Bose–Hubbard model on the hexagonal close-packed lattice at fixed chemical potential: moment bootstrap

Each site of the infinite hexagonal close-packed lattice holds any number of bosons, n = b†b. A site has 6 in-plane bonds and 6 interlayer bonds.
H = −Σ_in-plane (b_i†b_j + h.c.) − 2 Σ_interlayer (b_i†b_j + h.c.) + 50 Σ n_i(n_i − 1) − 38 Σ n_i.
Bound e, the lowest energy per site over all particle numbers.

Bounds and proved ranges are rounded outwards (lower ends down, upper ends up). Gaps come from the rounded bounds.

For a first lower bound, dropping (b_i − b_j)†(b_i − b_j) ≥ 0 from every bond leaves 50n(n − 1) − 56n on each site. For n = 0, 1, 2, … this convex function starts 0, −56, −12, 132, so e ≥ −56.

Trial states give the upper bounds −38.03 from a mean-field product with ⟨n⟩ = 1.00 and |⟨b⟩| = 0.28; −38.19 from a product of clusters of 4 sites. A pair gas starts from n = 1 everywhere, with energy −38. Exciting a bond to the normalized first-order correction to its two sites costs Δ = 100, with matrix element τ = 2 and 4 on in-plane and interlayer bonds. Let ψ be the square root of a distribution that excites disjoint bonds with weight y² each, y = 0.02 and 0.039. As ψ ≥ 0 and no off-diagonal element of H is positive, other hops can be dropped, and a bond that is excited with probability w adds at most w(Δ − 2τ/y). The monomer–dimer recursion gives w ≥ 0.0003911 and 0.001489. With 3 and 3 bonds per site that adds at most −0.58, so e ≤ −38.58.

The bootstrap works with the moments of a large periodic lattice's ground state, which stays a ground state when averaged over the space group, complex conjugation and the global phase. Let 1 be a neighbour of site 0 across an in-plane bond and 2 be a neighbour across an interlayer bond, and average over the choices. Then
e = −38⟨n⟩ + 50⟨b†²b²⟩ − 6⟨b₀†b₁⟩ − 12⟨b₀†b₂⟩.
Minimizing this under constraints that the ground state obeys gives a lower bound. For any operators O, the matrix ⟨O†O′⟩ is positive (positivity), and ⟨[H, O]⟩ = 0 (stationarity). As no O can lower the energy, the matrix G(O, O′) = ½⟨O†[H, O′] + O′†[H, O]⟩ is positive too (stability). For example,
G(b, b) = 38⟨n⟩ − 100⟨b†²b²⟩ + 6⟨b₀†b₁⟩ + 12⟨b₀†b₂⟩
G(b†, b†) = −38 + 162⟨n⟩ + 100⟨b†²b²⟩ − 6⟨b₀†b₁⟩ − 12⟨b₀†b₂⟩
G(n, n) = 6⟨b₀†b₁⟩ + 12⟨b₀†b₂⟩
G(b², b²) = −24⟨b†²b²⟩ − 200⟨b†³b³⟩ + 12⟨b₀†²b₀b₁⟩ + 24⟨b₀†²b₀b₂⟩
G(b†b², b†b²) = −62⟨b†²b²⟩ − 262⟨b†³b³⟩ − 100⟨b†⁴b⁴⟩ + 12⟨b₀†²b₀b₁⟩ + 24⟨b₀†²b₀b₂⟩ + 6⟨b₀†³b₀²b₁⟩ + 12⟨b₀†³b₀²b₂⟩
G(b†², b†²) = 48 + 1296⟨n⟩ + 1224⟨b†²b²⟩ + 200⟨b†³b³⟩ − 24⟨b₀†b₁⟩ − 48⟨b₀†b₂⟩ − 12⟨b₀†²b₀b₁⟩ − 24⟨b₀†²b₀b₂⟩
G(b, b†b²) = −62⟨b†²b²⟩ − 100⟨b†³b³⟩ + 6⟨b₀†²b₀b₁⟩ + 12⟨b₀†²b₀b₂⟩

The first rung is positivity for the operators 1, b₀², b₀³, and b, b† and n on site 0 and its 12 neighbours. Later rungs add stationarity and stability, which grow with the moments in use, and these groups of operators with their adjoints (not counting any that the first rung has):
hops (24 operators): b_i†b_j, n_j on bonds at site 0
cubics (122 operators): b_i, n_i b_i, n_i b_j, b_i†b_j² on the hops' bonds
pairs (49 operators): b_i², b_i b_j there
quartics (73 operators): b_i†²b_i², b_i†²b_i b_j, n_i n_j there
integers: ⟨O†(n₀ − m)(n₀ − m − 1)O′⟩ is positive, for m = 0…3 and O of degree 2 or less
Each dual certificate is checked in interval arithmetic. Its residual is controlled by a priori bounds ⟨b†ᵏbᵏ⟩ ≤ 1.6, 0.88, 0.27, 0.14, … for k = 1, 2, …, which follow from G(bᵏ, bᵏ) ≥ 0.

Each row keeps the earlier constraints. Where there was a choice, the first column shows the gap that each candidate would leave, and the best was taken. Gaps to −38.58 are relative to the size of the best trial state's retained hopping energy, which is 1.15.
gap if added | added | moments | largest matrix | e ≥ | gap | seconds (other candidates excluded)
– | first rung | 19 | 14 | −56.19 | 1531% | 0.04
– | stationarity and stability | 38 | 14 | −56.19 | 1531% | 0.04
hops 223%, cubics 164%, pairs 1518%, quartics 962%, integers 1531%* | cubics | 226 | 74 | −40.47 | 164% | 0.3
hops 102%, pairs 157%, quartics 106%, integers 88% | integers | 445 | 74 | −39.59 | 88% | 2
hops 88%*, pairs 88%*, quartics 85% | quartics | 582 | 87 | −39.56 | 85% | 2
hops 68%, pairs 79% | hops | 3135 | 111 | −39.36 | 68% | 120
– | pairs | 3135 | 111 | −39.35 | 67% | 110
The last rung has 138 stationarity equations. Its gap is 189% without stability, 88%* without quartics, 79% without hops, 77% without cubics, 69% without integers, 68% without pairs and still 67% without stationarity. An asterisk means that the solver stalled short of the optimum, and the entry is the best that was certified with those constraints or some of them.

Some optimal moments of the first and last rungs follow. They are uncertified, and quantities at an optimum use their unrounded values. Extremizing a moment on the last rung, with the energy held below the best trial state's, proves a range for it. A dash marks a first-rung moment that isn't in e, or a range that wasn't calculated.
moment | first rung | last rung | proved range
⟨n⟩ | 1.060 | 0.993 | 0.950 to 1.021
⟨b†²b²⟩ | 0.064 | 0.056 | 0.010 to 0.091
⟨b₀†b₁⟩ | 1.06 | 0.23 | 0.02 to 0.32
⟨b₀†b₂⟩ | 1.060 | 0.253 | –
⟨n₀n₁⟩ | – | 0.982 | –
⟨b†³b³⟩ | – | 0.001 | –
At the last optimum, G(b, b†b²)² ≤ G(b, b) G(b†b², b†b²) reads 1.21² ≤ 36.5 × 1.07. The bounds leave open whether the density is exactly 1. In all, −39.35 ≤ e ≤ −38.58. Fitted to the last rung's moments, the operator A ≈ b₀ + 7.18n₀b₀ + 0.048 Σ_in-plane b_j − 0.047 Σ_interlayer b_j + 0.068n₀ Σ_in-plane b_j + 0.077n₀ Σ_interlayer b_j − 1.29 Σ_in-plane n_j b_j − 0.66 Σ_interlayer n_j b_j has ⟨A†A⟩ = 0.00051 before rounding, against 0.99 for its first term alone, so its square is a nearly tight constraint.

With stationarity, stability, cubics, integers and quartics added, at other chemical potentials:
coefficient of Σ n | e ≥ | trial state's e | ⟨n⟩
12 | −0.91 | −0.66 | 0.12 to 0.32
−13 | −15.65 | −14.63 | 0.70 to 0.98
−63 | −65.20 | −63.80 | 0.99 to 1.21
−88 | −97.24 | −94.80 | 1.22 to 1.63